Inversion of the germyl radical with a breathing coordinate

In the germyl radical (SMILES [GeH3]), let x be the part of the nuclei's displacement that changes sign when the pyramid at Ge inverts, and y the accompanying part that does not, in mass-weighted units of 0.812 and 0.0965 √u Å. In cm⁻¹, on the whole plane,

H = −25.6 ∂²/∂x² − 1810 ∂²/∂y² + V(x) + 600(y − x²)², V = −3952x² + 2259x⁴.

The surface was fitted to CCSD(T)/def2-TZVPP energies near the valley, for |x| ≤ 1 (rms error 40 cm⁻¹); the rounded numbers define H. With other modes frozen and an approximate barrier, its splittings can be far from the molecule's. Bound the lowest levels that are even and odd in x, E₀ and E₁, and δ = E₁ − E₀. All claims are about this model, not about experiment.

Bounds, including intermediate ones, derived ones and any figure marked "at least", are rounded outwards (lower ones down, upper ones up). Percentages and values of δ come from the printed numbers.

The valley y = x² has minima of −1728.5 at x = ±0.935. At each x, the motion in y is an oscillator with ground energy √(1810·600) ≥ 1042.113. Replacing it by that number lowers H (Brattsev and Epstein's form of the Born–Oppenheimer bound). The remaining −25.6 d²/dx² + V has certified levels above −1294.689 and −1294.436, so E₀ and E₁ are at least −252.576 and −252.323.

The same oscillator state, f(x)exp(−a(y − x²)²/2) with a = √(600/1810), gives Born and Huang's upper bounds. Its dependence on x adds 2·25.6·ax² ≤ 29.5x² to V, and the levels are at most −228.701 and −228.420. Holding the Gaussian at y = 0.8 instead turns V into 384 − 4912x² + 2859x⁴, and gives −198.342 and −198.229.

For a convergent lower bound, set aside 0.5 of the spring as a fixed oscillator:

600(y − x²)² = 300(y − 0.8)² + 300S² − (300/0.5)(x² − 0.8)², S = y − 0.8 − (x² − 0.8)/0.5.

V plus the negative term is about −8413.56 + 4307.6x² + 1659(x² − 2.2)². So H is two oscillators, with quanta 664.15 and 1473.8, plus squares. Bazley and Fox's S² ≥ SPS, with P the projector on products of N states in x, of one parity, and L in y, and the like for the other square, leaves a finite matrix. The upper ends are Ritz values in (N + 1) × (L + 1) states. Past 8 × 6, each row is the tightest on E₀ of three sizes tried.

N × L | E₀ | E₁ | δ | time
3 × 2 | [−3352, 9] | [−2684, −99] | [−2693, 3253] | 30 ms
4 × 3 | [−2016, −173] | [−1351, −211] | [−1178, 1805] | 30 ms
6 × 4 | [−247, −235] | [−242.3, −235.1] | [−8, 12] | 40 ms
8 × 6 | [−236.17, −235.96] | [−235.85, −235.71] | [0.11, 0.46] | 50 ms
11 × 8 | [−235.9888, −235.9860] | [−235.7277, −235.7255] | [0.2583, 0.2633] | 80 ms
15 × 11 | [−235.986393, −235.986378] | [−235.725806, −235.725792] | [0.260572, 0.260601] | 200 ms

This passes the adiabatic lower bound at 6 × 4. Relative to the zero-point energy 1490, that bound is off by 1.1%, Born and Huang's by 0.49% and the fixed Gaussian's by 2.5%. For this model of the germyl radical, the best bounds above give 0.260572 ≤ δ ≤ 0.260601. Differences of one-sided bounds are not bounds: the valley alone gives δ ≈ 0.253 (too low), Born and Huang's state gives δ ≈ 0.281 (too high) and the fixed Gaussian gives δ ≈ 0.113 (too low). E₀ lies below the saddle's energy plus the zero-point energy in y, by at least 1200.

Gaps and ratios use the printed bounds unless stated. Intermediate decimals and uncertified values are each rounded from full precision.